Do 4pσ and 4dπ cross in He⁺ beside an antiproton?

An electron in ℝ³ has H = −½Δ − 2/r_A + 1/r_B in atomic units, with A and B fixed R apart. In ξ = (r_A+r_B)/R and η = (r_B−r_A)/R, the level 4pσ has axial angular momentum m = 0, 2 nodes in ξ and one node in η, and 4dπ has m = 1, one node in ξ and one node in η (the names are those of the united atom). Are their energies E(R) ever equal?

Bounds are rounded outwards (lower ones down, upper ones up). The column "apart by at least" and the percentage come from the printed bounds.

4pσ starts from charge 1's 4p as −1/32 + 0.004167R². At large R, 4pσ becomes A's n = 4 parabolic state with n₁ = 2, n₂ = 1, at −1/8. There it is about −1/8 + 1/R − 3/R².
4dπ starts from charge 1's 4d as −1/32 + 0.0002976R². At large R, 4dπ becomes A's n = 4 parabolic state with n₁ = 1, n₂ = 1, at −1/8. There it is about −1/8 + 1/R.
These series put 4dπ lower at small R and 4pσ lower at large R.

With E = −2p²/R², 2r_Ar_B(H−E) is the sum of X = −∂(ξ²−1)∂ + m²/(ξ²−1) + p²(ξ²−1) − Rξ on ξ > 1 and Y = −∂(1−η²)∂ + m²/(1−η²) + p²(1−η²) − 3Rη on |η| < 1. 4dπ pairs X's second eigenvalue α with Y's second β, and 4pσ the third with the second. As α + β grows with p and vanishes at the level, a level is above a trial energy exactly when its α + β > 0 there. On Laguerre and Legendre series, X and Y are diagonal plus a sum of squares. Dropping the squares beyond a cut gives exact floors under α and β, and zeroing the coefficients beyond it gives ceilings.
At R = 2 and p = 0.245, 4dπ has α ≤ −6.4 and β ≤ 6.2, so α + β ≤ −0.2; 4pσ has α ≥ −2.56 and β ≥ 2.62, so α + β ≥ 0.06. So 4dπ < −2(0.245/2)² < 4pσ.
At R = 3 and p = 0.38, 4dπ has α ≥ −5.91 and β ≥ 6.09, so α + β ≥ 0.18; 4pσ has α ≤ −2.39 and β ≤ 2.12, so α + β ≤ −0.27. So 4pσ < −2(0.38/3)² < 4dπ.
Hence they cross between 2 and 3. At 3, cuts at N Laguerre and L Legendre terms give:
N | L | 4pσ | 4dπ | apart by at least | time
4 | 3 | [−0.0534, −0.0280] | [−0.0403, −0.0302] | overlap | 10 ms
5 | 5 | [−0.0415, −0.0335] | [−0.0316, −0.0314] | 0.0019 | 10 ms
6 | 5 | [−0.0374, −0.0335] | [−0.0316, −0.0314] | 0.0019 | 10 ms
7 | 5 | [−0.03413, −0.03358] | [−0.03154, −0.03149] | 0.00204 | 20 ms
8 | 7 | [−0.03363, −0.03362] | [−0.03150, −0.03149] | 0.00212 | 10 ms

Bisecting [2, 3], with cuts that enclose each level to 1/30 of their difference before rounding:
R | 4dπ | 4pσ | lower | N, L (each the larger of the two levels')
2.5 | [−0.03109, −0.03108] | [−0.03128, −0.03126] | 4pσ | 10, 6
2.2 | [−0.03095, −0.03094] | [−0.03019, −0.03018] | 4dπ | 11, 6
2.4 | [−0.03103, −0.03102] | [−0.03088, −0.03087] | 4dπ | 10, 6
2.45 | [−0.031053, −0.031052] | [−0.031069, −0.031068] | 4pσ | 10, 7
2.42 | [−0.031037, −0.031036] | [−0.030953, −0.030950] | 4dπ | 10, 6
2.44 | [−0.031048, −0.031047] | [−0.031029, −0.031028] | 4dπ | 10, 7
2.445 | [−0.0310501, −0.0310500] | [−0.0310484, −0.0310483] | 4dπ | 10, 7
A crossing lies in [2.445, 2.45], a range of 0.20%. The product RE falls as R grows, by the virial theorem, so the energy there is between 2.45×(−0.031053)/2.445 ≥ −0.03112 and 2.445×(−0.03105)/2.45 ≤ −0.03098, using long cuts for 4dπ's floor at 2.45 and its ceiling at 2.445.

There, uncertified, 4dπ has kinetic energy 0.0324, ⟨ξ⟩ = 8.32 and ⟨η⟩ = 0.05 in its eigenfunctions of X and Y, and 4pσ has 0.0407, 4.99 and 0.18, so the slopes differ by 0.0083/2.45 ≈ 0.0034.

Since RE falls, on a stretch [x, y] the difference 4dπ − 4pσ is at least (y × 4dπ's floor at y − x × 4pσ's ceiling at x)/y:
on [5.41, 6], (5.41×0.0451 − 6×0.0388)/6 ≥ 0.00186;
on [4.88, 5.41], (4.88×0.0428 − 5.41×0.0368)/5.41 ≥ 0.00180;
on [4.42, 4.88], (4.42×0.0407 − 4.88×0.0352)/4.88 ≥ 0.00166;
on [4.03, 4.42], (4.03×0.0389 − 4.42×0.034)/4.42 ≥ 0.00146;
on [3.72, 4.03], (3.72×0.0373 − 4.03×0.0332)/4.03 ≥ 0.00123;
on [3.47, 3.72], (3.47×0.036 − 3.72×0.0326)/3.72 ≥ 0.000980;
on [3.27, 3.47], (3.27×0.035 − 3.47×0.0322)/3.47 ≥ 0.000782;
on [3, 3.11], (3×0.0336 − 3.11×0.0317)/3.11 ≥ 0.000711.
With one more such stretch, not shown, that excludes a crossing from 3 to 6.